16 s and d bosons between the U(5), O(6) and SU(3) limits: the lowest L = 0 level

In the interacting boson model of a nucleus, 16 bosons occupy one s and five d states. With n_d the number of d bosons, d̃_m = (−1)^m d_(−m) and T_k = [d† × d̃] coupled to rank k,
H = 80 n_d − Q·Q + 5 T₃·T₃, Q = d†s + s†d̃ − 0.2 (√7/2) T₂,
in units of the quadrupole strength. Bound E, the lowest energy with angular momentum L = 0.

After allowing for any numerical error, bounds are rounded outwards (lower ones down, upper ones up), and gaps come from the printed numbers. In the pair matrices, diagonal elements are rounded down, and the others away from zero.

Q = 0.8 Q′ + 0.2 Q″ mixes generators of O(6) and SU(3), so Q·Q = 0.8 Q′·Q′ + 0.2 Q″·Q″ − 0.28 T₂·T₂. In the labels σ of O(6) and τ of O(5), Q′·Q′ = σ(σ + 4) − τ(τ + 3), while Q″·Q″ = C/2 − 3L(L + 1)/8 with the SU(3) Casimir C = λ² + μ² + λμ + 3λ + 3μ, and T₂·T₂ = [4n_d(n_d + 5) − 4τ(τ + 3) + L(L + 1)]/14. Also T₃·T₃ = τ(τ + 3)/2 − L(L + 1)/10. So at L = 0, H = f − 0.8 σ(σ + 4) − 0.1 C, with f = 80.4 n_d + 0.08 n_d² + 3.22 τ(τ + 3), and E is at least the sum of the parts' minima. This L allows τ = 0, 3, 6, 9, 12, … with n_d = τ, τ + 2, …, and f is least at n_d = 0, τ = 0. With σ ≤ 16 and C ≤ 32·35 (at λ = 32, μ = 0), E ≥ 0 − 256 − 112 ≥ −368.00. The first two parts both conserve τ, and together are tridiagonal in n_d, since σ(σ + 4) = 16·20 − P†P with P = d̃·d̃ − s². At τ = 0 the diagonal is (−64, 58.72, 194.88, 344.48, 507.52, 684, 873.92, 1077.28, 1294.08) and the off-diagonal −0.8·(√2400, √5096, √7128, √7920, √7280, √5400, √2856, √608), with no eigenvalue below −76.52. Next, τ = 3 has none below 153.63, τ = 6 none below 463.42 and τ = 9 none below 848.81, nor do the remaining τ. So E ≥ −76.52 − 112 ≥ −188.52.

H is also a sum over 120 pairs, once one-body terms are shared among 15 partners. On the pair states (s², d²) of spin 0, (sd, d²) of spin 2 and d² of spin 4, the pair Hamiltonian, rounded so that its lowest eigenvalues can only fall, is [−0.6667, −4.4722; −4.4722, −2.6827], [3.3953, 0.7484; 0.7484, 19.4873] and 12.4173, with lowest eigenvalues ≥ −6.2591, 3.3605 and 12.4173. So E ≥ 120·(−6.2591) ≥ −751.10. Fixing ⟨L·L⟩ = 0 gives −218.99. That optimum is no state, since its unrounded moments give ⟨|d†s − s†d̃|²⟩ ≈ −170 and ⟨T₃·T₃⟩ ≈ −15.

Squares of one-body operators can't be negative, so they can be subtracted from H first, as can any multiple of L·L, which vanishes in this sector. The best choice, rounded, is O₁†·O₁ + 13.7307 T₃·T₃ + 0.85177 L·L, with O₁ = −0.3925 d†s + 1.5002 s†d̃ + 0.3611 (√7/2) T₂. The pair matrices become [−0.7694, −1.8389; −1.8389, 41.9531], [−0.8482, 0.0001; 0.0001, −0.8484] and −0.8484, with lowest eigenvalues ≥ −0.8485, −0.8485 and −0.8484. So E ≥ 120·(−0.8485) ≥ −101.82. Unrounded, the bound is −101.81. Reoptimized, it falls to −132.73 without the squares of rank 2 and −102.25 without T₃·T₃, while any other one kind can be left out to these digits.

The lowest L = 0 states of the three symmetry limits, and diagonalization (915 states), give upper bounds. The relaxations' moments are uncertified.
source | bound on E | ⟨n_d⟩ | ⟨n_d²⟩ | ⟨Q·Q⟩ | ⟨T₃·T₃⟩
U(5) vibrator | ≤ −79.99 | 0 | 0 | 80.00 | 0
O(6) γ-soft rotor | ≤ 242.92 | 7.06 | 54.26 | 321.79 | 0.00
SU(3) rotor | ≤ 559.23 | 10.32 | 110.34 | 316.42 | 9.97
diagonalization | ≤ −101.47 | 0.38 | 0.89 | 131.75 | 0.003
with squares (30 ms) | ≥ −101.81 | 0.40 | 0.91 | 133.67 | 0.00
pairs and L·L (30 ms) | ≥ −218.99 | 2.12 | 33.86 | 314.21 | −14.81
So −101.81 ≤ E ≤ −101.47, with the lower bound from the unrounded squares, which aren't printed. Relative to the quadrupole energy 131.75, the gaps are 202% for the separate Casimirs, 66% for the tridiagonal bound, 89% for pairs with ⟨L·L⟩ fixed and 0.26% with squares.

Two lower bounds and the upper bound, for even L up to 8:
L | tridiagonal | with squares | E ≤
0 | −188.52 | −101.81 | −101.47
2 | −123.46 | −93.50 | −43.47
4 | −52.32 | −73.07 | 21.24
6 | 24.62 | −40.95 | 92.23
8 | 107.13 | 2.87 | 169.17
E(2) − E(0) lies between 7.97 and 58.34, and the ratio [E(4) − E(0)]/[E(2) − E(0)] between 0.84 and 15.40.